Staging in an intercalation compound, with V₂, V₃, V₄ and μ

Each gallery of an infinite layered host is empty or full, n = 0 or 1, and full galleries must be at least 2 apart. The energy is the sum over i of w = V₂nᵢ₋₂nᵢ + V₃nᵢ₋₃nᵢ + V₄nᵢ₋₄nᵢ − μnᵢ. Bound the least energy per gallery, E₀, over all sequences, for (V₂, V₃, V₄, μ) = (1, 1, 1, 2), (3, 3, 1, 6) and (2, −3, 1, 12).

A sequence is a walk v → v′ on 8 states, the last four symbols, and w(x) is the cost of appending x, with × if that is forbidden. For any function u, u(v′) − u(v) telescopes, so E₀ ≥ min [w + u(v′) − u(v)] over all steps. Any cycle's mean cost is an upper bound, and the best u reaches the minimum mean cycle.

For (1, 1, 1, 2), no step is cheaper than appending 1 to 0000, so E₀ ≥ −2. Let fₖ(v) = min [w + fₖ₋₁(v′)], with f₀ = 0, be the least cost of k steps from v.

v | w(0) | w(1) | f₁ | f₂ | f₃ | f₄ | f₅ | f₆
0000 | 0 | −2 | −2 | −2 | −3 | −3 | −3 | −4
0001 | 0 | × | 0 | −1 | −1 | −1 | −2 | −2
0010 | 0 | −1 | −1 | −1 | −1 | −2 | −2 | −3
0100 | 0 | −1 | −1 | −1 | −2 | −2 | −3 | −3
0101 | 0 | × | 0 | 0 | −1 | −1 | −2 | −2
1000 | 0 | −1 | −1 | −2 | −2 | −3 | −3 | −3
1001 | 0 | × | 0 | −1 | −1 | −1 | −2 | −2
1010 | 0 | 0 | 0 | −1 | −1 | −2 | −2 | −3

Cutting the walk into free pieces of k steps gives E₀ ≥ min fₖ/k = −2, −1, −1, −3/4, −3/5, −2/3. Karp's algorithm finds the cycle (0000101), which gives E₀ ≤ −3/7, leaving gaps of 367%, 133%, 133%, 75%, 40%, 56%. Gaps are relative to the full range of the energy per gallery, from the minimum to the maximum mean cycle, 3/7. Take u = min [fₖ + (3/7)k] over k = 0 to 6. Then no excess Δ = w + u(v′) − u(v) + 3/7 is negative:

v | u | Δ(0) | Δ(1)
0000 | −12/7 | 3/7 | 0
0001 | −1/7 | 0 | ×
0010 | −4/7 | 1/7 | 0
0100 | −6/7 | 0 | 1/7
0101 | 0 | 0 | ×
1000 | −9/7 | 0 | 4/7
1001 | −1/7 | 0 | ×
1010 | −3/7 | 0 | 6/7

Δ vanishes along 0101 → 1010 → 0100 → 1000 → 0000 → 0001 → 0010 → 0101, which repeats (0000101), with spacings 5 and 2, so E₀ = (V₂ − 2μ)/7 = −3/7. No other cycle ties. A cheapest fault, …(0000101) 00101 (0000101)…, pays 1/7 on 0100 → 1001. Now vary μ alone. As E₀ is concave, certificates at the crossings and limits (not shown) prove the whole table.

a ground state | E₀ | range
(0) | 0 | μ ≤ 0
(00001) | −μ/5 | 0 ≤ μ ≤ 5/3
(0000101) | (1 − 2μ)/7 | 5/3 ≤ μ ≤ 9/4
(00101) | (2 − 2μ)/5 | 9/4 ≤ μ ≤ 6
(01) | (2 − μ)/2 | μ ≥ 6

For (3, 3, 1, 6), no step is cheaper than appending 1 to 0000, so E₀ ≥ −6.

v | w(0) | w(1) | f₁ | f₂ | f₃ | f₄ | f₅
0000 | 0 | −6 | −6 | −6 | −9 | −9 | −11
0001 | 0 | × | 0 | −3 | −3 | −5 | −6
0010 | 0 | −3 | −3 | −3 | −5 | −6 | −8
0100 | 0 | −3 | −3 | −5 | −6 | −8 | −9
0101 | 0 | × | 0 | −2 | −3 | −5 | −6
1000 | 0 | −5 | −5 | −6 | −8 | −9 | −10
1001 | 0 | × | 0 | −3 | −3 | −5 | −6
1010 | 0 | −2 | −2 | −3 | −5 | −6 | −8

So E₀ ≥ min fₖ/k = −6, −3, −3, −9/4, −11/5. Karp's algorithm finds the cycle (000101), which gives E₀ ≤ −4/3, leaving gaps of 350%, 125%, 125%, 69%, 65%. Gaps are relative to the full range, 4/3. Take u = min [fₖ + (4/3)k] over k = 0 to 5. Then no excess Δ = w + u(v′) − u(v) + 4/3 is negative:

v | u | Δ(0) | Δ(1)
0000 | −5 | 4/3 | 0
0001 | −1/3 | 0 | ×
0010 | −5/3 | 1/3 | 0
0100 | −8/3 | 0 | 2/3
0101 | 0 | 0 | ×
1000 | −4 | 1/3 | 0
1001 | −1/3 | 0 | ×
1010 | −4/3 | 0 | 2/3

Δ vanishes along 0101 → 1010 → 0100 → 1000 → 0001 → 0010 → 0101, which repeats (000101), with spacings 4 and 2, so E₀ = (V₂ + V₄ − 2μ)/6 = −4/3. No other cycle ties. A cheapest fault, …(000101) 0000101 (000101)…, pays 1/3 on 1000 → 0000. Now vary μ alone.

a ground state | E₀ | range
(0) | 0 | μ ≤ 0
(00001) | −μ/5 | 0 ≤ μ ≤ 5
(000101) | (2 − μ)/3 | 5 ≤ μ ≤ 8
(01) | (4 − μ)/2 | μ ≥ 8

For (2, −3, 1, 12), no step is cheaper than appending 1 to 0100, so E₀ ≥ −3 − 12 = −15.

v | w(0) | w(1) | f₁ | f₂ | f₃ | f₄
0000 | 0 | −12 | −12 | −12 | −22 | −27
0001 | 0 | × | 0 | −10 | −15 | −19
0010 | 0 | −10 | −10 | −15 | −19 | −25
0100 | 0 | −15 | −15 | −15 | −25 | −30
0101 | 0 | × | 0 | −9 | −15 | −18
1000 | 0 | −11 | −11 | −12 | −21 | −26
1001 | 0 | × | 0 | −10 | −15 | −19
1010 | 0 | −9 | −9 | −15 | −18 | −25

So E₀ ≥ min fₖ/k = −15, −15/2, −25/3, −15/2. Karp's algorithm finds the cycle (001), which gives E₀ ≤ −5, leaving gaps of 200%, 50%, 67%, 50%. Gaps are relative to the full range, 5. Take u = min [fₖ + 5k] over k = 0 to 4. Then no excess Δ = w + u(v′) − u(v) + 5 is negative:

v | u | Δ(0) | Δ(1)
0000 | −7 | 5 | 0
0001 | 0 | 0 | ×
0010 | −5 | 0 | 0
0100 | −10 | 9 | 0
0101 | 0 | 0 | ×
1000 | −6 | 4 | 0
1001 | 0 | 0 | ×
1010 | −5 | 0 | 1

Δ vanishes along 1001 → 0010 → 0100 → 1001, which repeats (001), which is stage 3, so E₀ = (V₃ − μ)/3 = −5. Other cycles, such as (00101), have no excess either. In all, 6 steps on 5 states lie on such cycles. The largest eigenvalue of their adjacency matrix is the root 1.1939 of x⁵ − x² − 1, whose logarithm, 0.177, is the residual entropy per gallery. Now vary μ alone.

a ground state | E₀ | range
(0) | 0 | μ ≤ −3
(001) | (−3 − μ)/3 | −3 ≤ μ ≤ 12
(00101) | (−1 − 2μ)/5 | 12 ≤ μ ≤ 17
(01) | (3 − μ)/2 | μ ≥ 17